Bottom of the lowest band, from local energies, in a body-centred cubic lattice with space group I4₁32

A particle in the infinite continuum has H = −∇² + V, where

V = 1.5 C₁ − 4 C₂ − 0.6 C₃
C₁ = sin(x + y) + sin(x − y) + cyclic
C₂ = sin 2x cos y sin z + cyclic
C₃ = cos(2x + 2y) + cos(2x − 2y) + cyclic

Lengths are in units of a/2π and energies of (2πħ/a)²/2m, for a cube of side a. Reciprocal vectors G = (h, j, l) have integer entries with h + j + l even, and |G|² = h² + j² + l². Bound the least energy E₀, which is measured from V's mean. “+ cyclic” adds the two images, under x → y → z → x, of all the terms before it in its sum.

Bounds are rounded outwards (lower ones down, upper ones up). Percentages come from the printed numbers.

Term by term V ≥ −(1.5×6 + 4×3 + 0.6×6) = −24.6, and subdividing the cell proves V ≥ v = −10.6. To improve on E₀ ≥ −10.6, write H = (∇ + ∇S)†·(∇ + ∇S) + ε, with S real and periodic. Here ε = V + ∇²S − |∇S|² is the local energy of exp(−S). The first term is nonnegative and annihilates exp(−S), so min ε ≤ E₀ ≤ max ε (Barta).

Build S from C₁, C₂ and C₃. Each symmetrized wave C below has −∇²C = tC, so its coefficient in ∇Cᵢ·∇Cⱼ is that in CᵢCⱼ times (tᵢ + tⱼ − t)/2.

wave | t | size at most
C₁ | 2 | 6
C₂ | 6 | 3
C₃ | 8 | 6
C₄ = sin 3x cos y − cos 3x sin z + cyclic | 10 | 6
C₅ = sin 2x sin 2y sin 2z | 12 | 1
C₆ = sin 3x sin 2y cos z − cos 3x sin y sin 2z + cyclic | 14 | 6
C₇ = cos 3x cos 2y sin z + sin 3x cos y cos 2z + cyclic | 14 | 6
C₈ = cos 4x + cos 4y + cos 4z | 16 | 3
C₉ = sin(3x + 3y) + sin(3x − 3y) + cyclic | 18 | 6
C₁₀ = cos 4x cos 2y − cos 4x cos 2z + cyclic | 20 | 6
C₁₁ = cos 3x sin 3y sin 2z + cyclic | 22 | 3
C₁₂ = cos 4x cos 2y cos 2z + cyclic | 24 | 3
C₁₃ = sin 4x cos 3y sin z + sin 4x cos y sin 3z + cyclic | 26 | 6
C₁₄ = cos(4x + 4y) + cos(4x − 4y) + cyclic | 32 | 6

C₁² = 3 + 4 C₂ − (1/2) C₃, so |∇C₁|² = 6 − 4 C₂ + C₃
C₁C₂ = (1/2) C₁ + (1/2) C₄ + (3/2) C₅ − (1/2) C₇, so ∇C₁·∇C₂ = (3/2) C₁ − (1/2) C₄ − 3 C₅ + (3/2) C₇
C₁C₃ = −(1/2) C₁ + C₄ + 2 C₇ + (1/2) C₉, so ∇C₁·∇C₃ = −2 C₁ − 4 C₇ − 2 C₉
C₂² = 3/8 + (1/4) C₂ − (1/16) C₃ + (1/4) C₆ − (1/8) C₈ − (1/8) C₁₀ − (1/4) C₁₁ + (1/8) C₁₂, so |∇C₂|² = 9/4 + (3/4) C₂ − (1/8) C₃ − (1/4) C₆ + (1/4) C₈ + (1/2) C₁₀ + (5/4) C₁₁ − (3/4) C₁₂
C₂C₃ = −(1/2) C₂ + (1/2) C₆ + (1/2) C₁₁ + (1/2) C₁₃, so ∇C₂·∇C₃ = −2 C₂ − 2 C₁₁ − 3 C₁₃
C₃² = 3 + 2 C₃ + 2 C₈ + 4 C₁₂ + (1/2) C₁₄, so |∇C₃|² = 24 + 8 C₃ − 16 C₁₂ − 4 C₁₄

For S = s₁C₁ + s₂C₂ + s₃C₃, ε has mean −6 s₁² − 2.25 s₂² − 24 s₃², and its terms include C₁ times 1.5 − 2 s₁ − 3 s₁s₂ + 4 s₁s₃, C₂ times −4 − 6 s₂ + 4 s₁² − 0.75 s₂² + 4 s₂s₃ and C₃ times −0.6 − 8 s₃ − s₁² + 0.125 s₂² − 8 s₃².

The coefficients 0.75, −2/3 and −0.075 would make ∇²S cancel V. Tuned for a term-by-term estimate, S = 0.85 C₁ − 0.16 C₂ − 0.061 C₃ gives
ε = −4.481904 + 0.0006 C₁ − 0.13016 C₂ − 0.861068 C₃ − 0.136 C₄ − 0.816 C₅ + 0.0064 C₆ − 0.0068 C₇ − 0.0064 C₈ − 0.2074 C₉ − 0.0128 C₁₀ + 0.00704 C₁₁ + 0.078736 C₁₂ + 0.05856 C₁₃ + 0.014884 C₁₄.
The waves add up to at most 9.311 in size, so E₀ ≥ −13.80, which is no better than v.

Tuned for the true minimum, S = 0.62 C₁ − 0.24 C₂ − 0.075 C₃ gives
ε = −2.571 + 0.5204 C₁ − 0.9936 C₂ − 0.4222 C₃ − 0.1488 C₄ − 0.8928 C₅ + 0.0144 C₆ + 0.0744 C₇ − 0.0144 C₈ − 0.186 C₉ − 0.0288 C₁₀ + 0.1332 C₁₂ + 0.108 C₁₃ + 0.0225 C₁₄.
At (0, 0, 0), ε ≈ −4.61, and subdivision proves −4.70 ≤ ε ≤ 0.5 everywhere.

Since min ε is concave in S, it can be maximized numerically, and then proved by subdivision. The listed waves join S in order of their terms' sizes in the last ε above. The shortfall is measured from the upper end of −4.0902 ≤ E₀ ≤ −4.0901, which Ritz's method and a Schur complement give in 606 fully symmetric functions (the ground state is positive, so it has that symmetry).

waves in S | rounded coefficients of C₁, C₂, C₃ | E₀ ≥ | relative shortfall | time
C₁, C₂ and C₃ | 0.63, −0.24, −0.076 | −4.69 | 15% | 2.4 s
+ C₄, C₉ | 0.66, −0.24, −0.10 | −4.44 | 8.6% | 0.7 s
+ C₅, C₇, C₁₃ | 0.58, −0.40, −0.083 | −4.29 | 4.9% | 0.9 s
+ C₆, C₈, C₁₀, C₁₁, C₁₂, C₁₄ | 0.70, −0.30, −0.12 | −4.187 | 2.4% | 1.0 s

The dual of the first row minimizes the energy over densities subject only to the uncertainty relation ⟨−∇²⟩ ≥ ⟨C₁⟩²/⟨6 − 4 C₂ + C₃⟩ and those for other mixtures of C₁, C₂ and C₃. These means are uncertified:

mean of | relaxed density | ground state
C₁ | −2.3 | −2.3
C₂ | 0.78 | 0.70
C₃ | 0.20 | −0.16
−∇² | 2.1 | 2.1

Second-order perturbation theory gives −1.5²×3/2 − 4²×(3/8)/6 − 0.6²×3/8 ≈ −4.510, which is provably too low, by about 10% of |E₀|.